LiBe⁶⁺ at a bond length of 0.8, lowest π state: a lower bound from the local energy, built term by term

An electron moves around two fixed nuclei on the z axis: A, of charge 4, at z = −0.4, and B, of charge 3, at z = 0.4. Its distances are a from A and b from B. E is the lowest level with angular momentum 1 about the z axis. In atomic units, without the constant Coulomb energy between A and B,
  H = −∇²/2 + V, with V = −4/a − 3/b.
A large variational calculation gives E ≈ −4.85914 (computed), and the continuum for this symmetry starts at 0. The task is to prove a lower bound without a basis set.

The configurations are |a − b| ≤ 0.8 ≤ a + b. Let c = (a² + b² − 0.64)/(2ab), the cosine of the angle between the directions to A and B. The lowest state is unique and has no nodes beyond those that its symmetry forces, so it is χ times a function of a and b, where χ = x + iy. As ∇²χ = 0, ∇²(χf) = χΔf, where Δf = ∇²f + 2∇χ·∇f/χ. Then
  |∇a|² = 1, |∇b|² = 1, ∇a·∇b = c, Δa = 4/a, Δb = 4/b.

The local energy of φ = χ exp(−S) is
  W = Hφ/φ = V + ΔS/2 − |∇S|²/2.
For any state ψ of this form, integration by parts gives ⟨ψ|H − W|ψ⟩ = ∫|∇ψ − ψ∇φ/φ|²/2 ≥ 0, so E ≥ inf W (Barta's inequality). Here S must be finite inside the region. It may have cusps, but no kink across a surface, which would add a delta function to W. W is concave in the coefficients of S, so optimizing them is a convex problem with one constraint for each configuration, and only a few constraints are active. Adding a multiple of f to S changes W at the rate Δf/2 − ∇S·∇f. It can raise the best bound by at most its coefficient times the sum of these rates, weighted by the active constraints' Lagrange multipliers. Limits are for ε → 0⁺. Where W diverges, the constraint is that its leading coefficient is not negative, and the rates are those of that coefficient. The rates use the printed coefficients. Multipliers and optimized values are only computed. The multipliers add up to 1, apart from those where W diverges, and negligible ones are left out. “Proved” means that W ≥ the bound, with its denominators cleared, was verified rigorously for all configurations by Bernstein subdivision. Proved bounds are rounded down, and the gaps and their percentages come from the bounds and E as printed.

Start with S = αa + βb, for which
  W = 2(α − 2)/a + (2β − 3)/b − α²/2 − β²/2 − αβc.
With β = 1.5 and α = 2, E ≥ −6.13 is proved, which leaves a gap of 1.3 to the computed E.
At the optimum, the active constraints are:
  (1) a = 1, b = 1.8 (on the axis, on the side of A): W = −α²/2 − αβ − β²/2 + 2α + 10β/9 − 17/3, multiplier 1
  (2) a = 0.8 + ε, b = ε (at B): εW → 2β − 3, multiplier 1.2
  (3) a = ε, b = 0.8 + ε (at A): εW → 2α − 4, multiplier 0.75
Constraint (1) lies on a = b − 0.8, where
  W = (2β − 3)/b − (α + β)²/2 + 10(α − 2)/(5b − 4).

Each new term comes from a scan of simple ones, with constants sized from the variational wave function. Every candidate in turn is added, with all the coefficients roughly optimized, and one is picked by how much of the gap it closes, with a penalty for a long Δf. The other candidates shown are sampled afterwards, favouring those that gain, but leaving out any that beat it or nearly tie. Pairs of the candidates shown are tried too, though some may be skipped. A pair is kept only if it looks clearly better than those tried that include the term picked and have no tiny coefficient. The search also tries dropping a term that it added earlier, or changing any constant in it. These tries are reported only when they are adopted.

Round 1. About 50 candidates are tried for a term γf, including these:
  f = 1/(a + b), Δf = −4/(a(a + b)²) − 4/(b(a + b)²) + 4(1 + c)/(a + b)³.
  f = (a − b)², Δf = 20 − 8a/b − 8b/a − 4c.
  f = ln(0.5 + (a − b)²), Δf = 8(a − b)/(a(0.5 + (a − b)²)) − 8(a − b)/(b(0.5 + (a − b)²)) + 4(1 − c)/(0.5 + (a − b)²) + 8(a − b)²(c − 1)/(0.5 + (a − b)²)².
  f = ln(3 + a), Δf = 4/(a(3 + a)) − 1/(3 + a)².
  f = a/(a + b), Δf = 4/(a(a + b)) − 2(3 + c)/(a + b)² − 4a/(b(a + b)²) + 4a(1 + c)/(a + b)³.
One more from the sample is left out, because its weighted sum of rates is unreliable.
With all the coefficients optimized again:
  f | rates at (1), (2), (3) | weighted sum | best γ | bound
  1/(a + b) | 0.68, −3.1, −3.1 | −5.4 | no gain (meaning under about 1% of what is left to gain)
  (a − b)² | −1.4, −3.2, −3.2 | −7.6 | −0.25 | −4.95
  ln(0.5 + (a − b)²) | −1.2, −2.8, −2.8 | −6.7 | −0.23 | −5.11
  ln(3 + a) | −0.41, 0, 0.67 | 0.093 | no gain
  a/(a + b) | −0.11, −2.5, 2.5 | −1.2 | no gain
Keep (a − b)², so that S = αa + βb + γ(a − b)².
With γ = −0.25, β = 1.19 and α = 1.74, E ≥ −4.952 is proved, which leaves a gap of 0.093.
At the optimum, the active constraints are:
  (1) a = 0.74, b = 0.99 (on the side of A): multiplier 0.88
  (2) a = 1.26, b = 0.46 (on the axis, on the side of B): multiplier 0.12
Constraint (2) lies on a = 0.8 + b, where
  W = (10β − 16γ − 15)/(5b) − (α + β)²/2 + 2(5α + 8γ − 10)/(4 + 5b).

Round 2. About 50 candidates are tried for a term δf, including these:
  f = 1/(a + b).
  f = ln(0.3 + ab), Δf = 4a/(b(0.3 + ab)) + 4b/(a(0.3 + ab)) + 2c/(0.3 + ab) − a²/(0.3 + ab)² − b²/(0.3 + ab)² − 2abc/(0.3 + ab)².
  f = b²/(1 + b²), Δf = 2(5 + b²)/(1 + b²)³.
  f = ln(0.5 + a + b), Δf = 4/(a(0.5 + a + b)) + 4/(b(0.5 + a + b)) − 2(1 + c)/(0.5 + a + b)².
  f = (a − b)⁶, Δf = 24(a − b)⁵/a − 24(a − b)⁵/b + 60(1 − c)(a − b)⁴.
  f = ln(a + b), Δf = 4/(a(a + b)) + 4/(b(a + b)) − 2(1 + c)/(a + b)².
  f = ln(3 + ab), Δf = 4a/(b(3 + ab)) + 4b/(a(3 + ab)) + 2c/(3 + ab) − a²/(3 + ab)² − b²/(3 + ab)² − 2abc/(3 + ab)².
With all the coefficients optimized again:
  f | rates at (1), (2) | weighted sum | best δ | bound
  1/(a + b) | 0.61, 0.76 | 0.63 | 0.065 | −4.911
  ln(0.3 + ab) | −0.49, 0.55 | −0.37 | −0.073 | −4.930
  b²/(1 + b²) | −0.34, 1.1 | −0.17 | −0.24 | −4.918
  ln(0.5 + a + b) | −0.31, −0.37 | −0.32 | −0.23 | −4.875
  (a − b)⁶ | 0.044, −5.4 | −0.61 | −0.0073 | −4.949
  ln(a + b) | −0.53, −0.63 | −0.54 | −0.11 | −4.889
  ln(3 + ab) | 0.092, 0.49 | 0.14 | 0.51 | −4.891
Keep ln(0.5 + a + b), so that S = αa + βb + γ(a − b)² + δ ln(0.5 + a + b).
With δ = −0.228, γ = −0.25, β = 1.276 and α = 1.838, E ≥ −4.8753 is proved, which leaves a gap of 0.016.
At the optimum, the active constraints are:
  (1) a = 0.85, b = 1.1 (on the side of A): multiplier 0.86
  (2) a = 1.37, b = 0.57 (on the axis, on the side of B): multiplier 0.09
  (3) a = 0.27, b = 0.53 (between A and B, on the side of A): multiplier 0.05
  (4) a = 0.8 + ε, b = ε (at B): εW → 2β − 3.2γ + 20δ/13 − 3, multiplier 0.085
Constraint (3) lies on a = 0.4 + 0.5ℓ, b = 0.4 − 0.5ℓ for some ℓ, where
  W = 4γ + 20(13α + 10δ − 26)/(13(4 + 5ℓ)) + 40γℓ/(4 + 5ℓ) + 10(26β + 20δ − 39)/(13(4 − 5ℓ)) − 40γℓ/(4 − 5ℓ) − (α − β + 4γℓ)²/2.

Round 3. About 40 candidates are tried for a term ηf, including these:
  f = (a − b)²/(0.05 + (a − b)²), Δf = 8(16 − 1085a² + 2170ab − 1085b² − 500a⁴ + 2000a³b − 3000a²b² + 2000ab³ − 500b⁴)/(5ab(1 + 20a² − 40ab + 20b²)³).
  f = ln(1.8 + a − b), Δf = 4/(a(1.8 + a − b)) − 4/(b(1.8 + a − b)) + 2(c − 1)/(1.8 + a − b)².
  f = b²/(1 + b²).
  f = (a − b)³, Δf = −12a²/b + 48a + 12b²/a − 48b − 12ac + 12bc.
  f = (a − b)⁴, Δf = 16(a − b)³/a − 16(a − b)³/b + 24(1 − c)(a − b)².
  f = (a − b)²/(0.1 + (a − b)²), Δf = 4(16 − 605a² + 1210ab − 605b² − 250a⁴ + 1000a³b − 1500a²b² + 1000ab³ − 250b⁴)/(5ab(1 + 10a² − 20ab + 10b²)³).
  f = a/(a + b).
With all the coefficients optimized again:
  f | rates at (1), (2), (3), (4) | weighted sum | best η | bound
  (a − b)²/(0.05 + (a − b)²) | −3.5, −0.34, −23, −0.34 | −4.2 | −0.00039 | −4.8735
  ln(1.8 + a − b) | 0.055, −0.79, 0.45, −0.77 | −0.067 | −0.23 | −4.8627
  b²/(1 + b²) | −0.48, 0.39, 3.0, 0 | −0.23 | −0.013 | −4.8741
  (a − b)³ | −0.41, −3.9, −2.7, −3.8 | −1.2 | −0.018 | −4.8637
  (a − b)⁴ | 0.21, −4.2, 1.5, −4.1 | −0.47 | −0.0044 | −4.8740
  (a − b)²/(0.1 + (a − b)²) | −1.8, −0.60, −12, −0.58 | −2.3 | −0.00093 | −4.8731
  a/(a + b) | −0.0099, −0.21, 3.5, −2.5 | −0.065 | no gain
Keep ln(1.8 + a − b), so that S = αa + βb + γ(a − b)² + δ ln(0.5 + a + b) + η ln(1.8 + a − b).
With η = −0.23, δ = −0.231, γ = −0.2792, β = 1.1486 and α = 1.9612, E ≥ −4.8629 is proved, which leaves a gap of 0.0038.
At the optimum, the active constraints are:
  (1) a = 0.86, b = 1.09 (on the side of A): multiplier 0.9507
  (2) a = 0.655, b = 0.145 (between A and B, on the side of B): multiplier 0.04
  (3) a = 1.2, b = 0.7 (on the side of B): multiplier 0.009
  (4) a = 0.3, b = 0.5 (between A and B, on the side of A): multiplier 0.0003
  (5) a = ε, b = 0.8 + ε (at A): εW → 2α − 3.2γ + 20δ/13 + 2η − 4, multiplier 0.078

Round 4. About 40 candidates are tried for a term ζf, including these:
  f = ln(1.1 − a + b), Δf = −4/(a(1.1 − a + b)) + 4/(b(1.1 − a + b)) + 2(c − 1)/(1.1 − a + b)².
  f = a²/(1 + a²), Δf = 2(5 + a²)/(1 + a²)³.
  f = (a − b)⁶.
  f = (a − b)⁵, Δf = 20(a − b)⁴/a − 20(a − b)⁴/b + 40(1 − c)(a − b)³.
  f = 1/(a + b).
One more from the sample is left out, because its weighted sum of rates is unreliable.
With all the coefficients optimized again:
  f | rates at (1), (2), (3), (4), (5) | weighted sum | best ζ | bound
  ln(1.1 − a + b) | −0.363, 12.6, 1.36, −2.08, −1.05 | 0.089 | no gain
  a²/(1 + a²) | −0.38, 1.8, −0.60, 3.6, 0 | −0.29 | −0.0037 | −4.8625
  (a − b)⁶ | 0.025, 1.8, 0.21, 0.094, −3.9 | −0.21 | −0.0063 | −4.8617
  (a − b)⁵ | −0.073, 1.6, 0.20, −0.31, 4.1 | 0.32 | 0.0038 | −4.8616
  1/(a + b) | 0.66, −26, 0.69, −17, −3.1 | −0.65 | −0.0036 | −4.8613
Keep 1/(a + b), so that S = αa + βb + γ(a − b)² + δ ln(0.5 + a + b) + η ln(1.8 + a − b) + ζ/(a + b).
With ζ = −0.004, η = −0.23, δ = −0.2427, γ = −0.2791, β = 1.1524 and α = 1.9648, E ≥ −4.8614 is proved, which leaves a gap of 0.0023.
At the optimum, the active constraints are:
  (1) a = 1.4, b = 0.89 (on the side of B): multiplier 0.43
  (2) a = 1.04, b = 1.27 (on the side of A): multiplier 0.28
  (3) a = 0.47, b = 0.7 (on the side of A): multiplier 0.26
  (4) a = 0.2, b = 1 (on the axis, on the side of A): multiplier 0.02
  (5) a = 0.85, b = 0.35 (on the side of B): multiplier 0.01

Round 5. About 40 candidates are tried for a term κf, including these:
  f = ln(0.5 + b²), Δf = 10/(0.5 + b²) − 4b²/(0.5 + b²)².
  f = (a − b)⁴.
  f = (a − b)⁶.
  f = ln(1 + a − b), Δf = 4/(a(1 + a − b)) − 4/(b(1 + a − b)) + 2(c − 1)/(1 + a − b)².
With all the coefficients optimized again:
  f | rates at (1), (2), (3), (4), (5) | weighted sum | best κ | bound
  ln(0.5 + b²) | −0.82, −1.4, 2.3, −1.3, 5.3 | −0.12 | no gain
  (a − b)⁴ | 0.038, 0.13, 0.53, −16, 0.27 | −0.13 | −0.0017 | −4.86117
  (a − b)⁶ | 0.14, 0.018, 0.072, −16, 0.59 | −0.23 | −0.0062 | −4.86019
  ln(1 + a − b) | −0.61, −0.15, −0.59, 40, −2.6 | 0.32 | 0.0084 | −4.85999
Keep ln(1 + a − b), so that S = αa + βb + γ(a − b)² + δ ln(0.5 + a + b) + η ln(1.8 + a − b) + ζ/(a + b) + κ ln(1 + a − b).
With κ = 0.008, ζ = −0.0036, η = −0.32, δ = −0.2423, γ = −0.2883, β = 1.11123 and α = 2.0051, E ≥ −4.86001 is proved, which leaves a gap of 0.00087.
At the optimum, the active constraints are:
  (1) a = 1.33, b = 0.95 (on the side of B): multiplier 0.468
  (2) a = 1.02, b = 1.29 (on the side of A): multiplier 0.23
  (3) a = 0.46, b = 0.72 (on the side of A): multiplier 0.2
  (4) a = 0.79, b = 0.41 (on the side of B): multiplier 0.06
  (5) a = 0.26, b = 0.92 (on the side of A): multiplier 0.04
  (6) a = 0.81, b = 1.47 (on the side of A): multiplier 0.002

Round 6. About 40 candidates are tried for a term νf, including these:
  f = (a − b)⁵.
  f = (a − b)⁶.
  f = ln(1.1 − a + b).
  f = ln(0.5 + b²).
  f = ln(1 + a), Δf = 4/(a(1 + a)) − 1/(1 + a)².
  f = 1/(a² + b²), Δf = −20/(a² + b²)² + 8a²/(a² + b²)³ + 8b²/(a² + b²)³ + 16abc/(a² + b²)³.
With all the coefficients optimized again:
  f | rates at (1), (2), (3), (4), (5), (6) | weighted sum | best ν | bound
  (a − b)⁵ | 0.15, −0.079, −0.28, 0.58, 2.3, 0.47 | 0.12 | 0.0044 | −4.85949
  (a − b)⁶ | 0.092, 0.032, 0.11, 0.36, −1.3, −0.27 | 0.041 | 0.0046 | −4.85985
  ln(1.1 − a + b) | 0.50, −0.29, −1.1, 2.0, −3.0, −0.60 | −0.054 | −0.0063 | −4.85966
  ln(0.5 + b²) | −0.93, −1.4, 2.1, 4.7, 0.068, −1.8 | −0.056 | no gain
  ln(1 + a) | −0.59, −0.50, 1.4, 0.24, 3.8, −0.37 | 0.055 | no gain
  1/(a² + b²) | 1.28, 1.25, −3.55, −1.56, 0.162, 1.24 | 0.092 | no gain
Keep (a − b)⁵, so that S = αa + βb + γ(a − b)² + δ ln(0.5 + a + b) + η ln(1.8 + a − b) + ζ/(a + b) + κ ln(1 + a − b) + ν(a − b)⁵.
With ν = 0.0044, κ = 0.0026, ζ = −0.0036, η = −0.3, δ = −0.2424, γ = −0.28763, β = 1.11638 and α = 1.99978, E ≥ −4.8595 is proved, which leaves a gap of 0.00036.

In all, S = 1.99978a + 1.11638b − 0.28763(a − b)² − 0.2424 ln(0.5 + a + b) − 0.3 ln(1.8 + a − b) − 0.0036/(a + b) + 0.0026 ln(1 + a − b) + 0.0044(a − b)⁵
gives E ≥ −4.8595. The gap is 0.028% of the first one, and 0.0074% of the binding energy. Optimized, all the terms give −4.85949, and leaving out one that was added earlier would give:
  without (a − b)²: −4.914
  without ln(0.5 + a + b): −4.897
  without ln(1.8 + a − b): −4.8669
  without 1/(a + b): −4.86096
  without ln(1 + a − b): −4.86012